Inner projections for two particles on a sphere around a magnetic monopole, with dipolar repulsion

Two charged particles on a sphere that is pierced evenly by four flux quanta have H = ½(π₁² + π₂²) + V, with V = 80/r³ along the chord r, for unit radius. The π are kinetic momenta, every Landau level is kept, and there is no Zeeman term. E is the second level with total angular momentum 0, whose states are spatially symmetric.

Bounds are rounded outwards (lower ones down, upper ones up). Gaps come from the printed numbers.

Write the state as f(r) times the free state in the lowest Landau level. On f, H = 2 + K + V, and means ⟨…⟩ have the weight r⁹ on [0, 2]. Here Krᵏ = ¼k(k + 10) rᵏ − k(k + 8) rᵏ⁻², so Kr = −9/r + (11/4)r and Kr² = −20 + 6r². Its levels are 0, 6, 14, 24, 36, … ⟨Krᵏ⟩ = 0 and ⟨r⟩ = 20/11 give ⟨r⁻¹⟩ = 5/9, ⟨r²⟩ = 10/3, ⟨r³⟩ = 80/13, ⟨r⁴⟩ = 80/7, ⟨r⁵⟩ = 64/3, ⟨r⁶⟩ = 40 and ⟨r⁷⟩ = 1280/17.

Schwarz's inequality gives V ≥ |g⟩⟨g|/⟨g²/V⟩ for any g. Choosing g = (K − ε)f makes this weaker repulsion solvable: it lifts as many of K's levels above ε as the quadratic form G = ⟨fg⟩ + ⟨g²/V⟩ has negative directions. Try f = 1 − (3/10)r², with Kf = 6 − (9/5)r² and 1/V = r³/80:
⟨f²⟩ = ⟨1 − (3/5)r² + (9/100)r⁴⟩ = 1 − 2 + 36/35 = 1/35
⟨r³f²⟩ = ⟨r³ − (3/5)r⁵ + (9/100)r⁷⟩ = 80/13 − 64/5 + 576/85 = 144/1105.
So G = (9/5525)(ε − 6)² − (1/35)(ε − 6), negative from 6.000 to 23.540. K's next level is 14, so this proves only E − 2 ≥ 14.

At ε = 23.693, two of three levels must be lifted:
f = 1 − 1.118r + 0.3106r²
g = 10.062/r − 29.905 + 23.414274r − 5.4954458r²
⟨fg⟩ ≈ −0.003817
⟨g²/V⟩ ≈ 0.001559;
f = 1 − 1.36r + 0.4391r²
g = 12.24/r − 32.475 + 28.48248r − 7.7689963r²
⟨fg⟩ ≈ −0.01356636
⟨g²/V⟩ ≈ 0.01356520.
G ≈ [[−0.002258, 9.48×10⁻⁷], [9.48×10⁻⁷, −0.00000116]] is negative definite, so E − 2 ≥ 23.693. Bazley's projection on 2, 3, 4, 8 and 16 of K's eigenfunctions gives 14.000, 23.7207, 23.72760, 23.728573119 and 23.728573170.

Building f from the first n of 1, r, r², …, with Rayleigh–Ritz in the same, encloses E − 2. Gaps are relative to V's shift of this level, about 17.7.
n | lower | upper | gap | time
3 | 23.69 | 25.77 | 12% | 20 ms
4 | 23.71 | 23.97 | 1.5% | 20 ms
6 | 23.728560 | 23.728602 | 0.00024% | 30 ms
8 | 23.728573156 | 23.728573199 | 2.4×10⁻⁷% | 40 ms
So, with Bazley's lower bound, 25.728573170 ≤ E ≤ 25.728573199.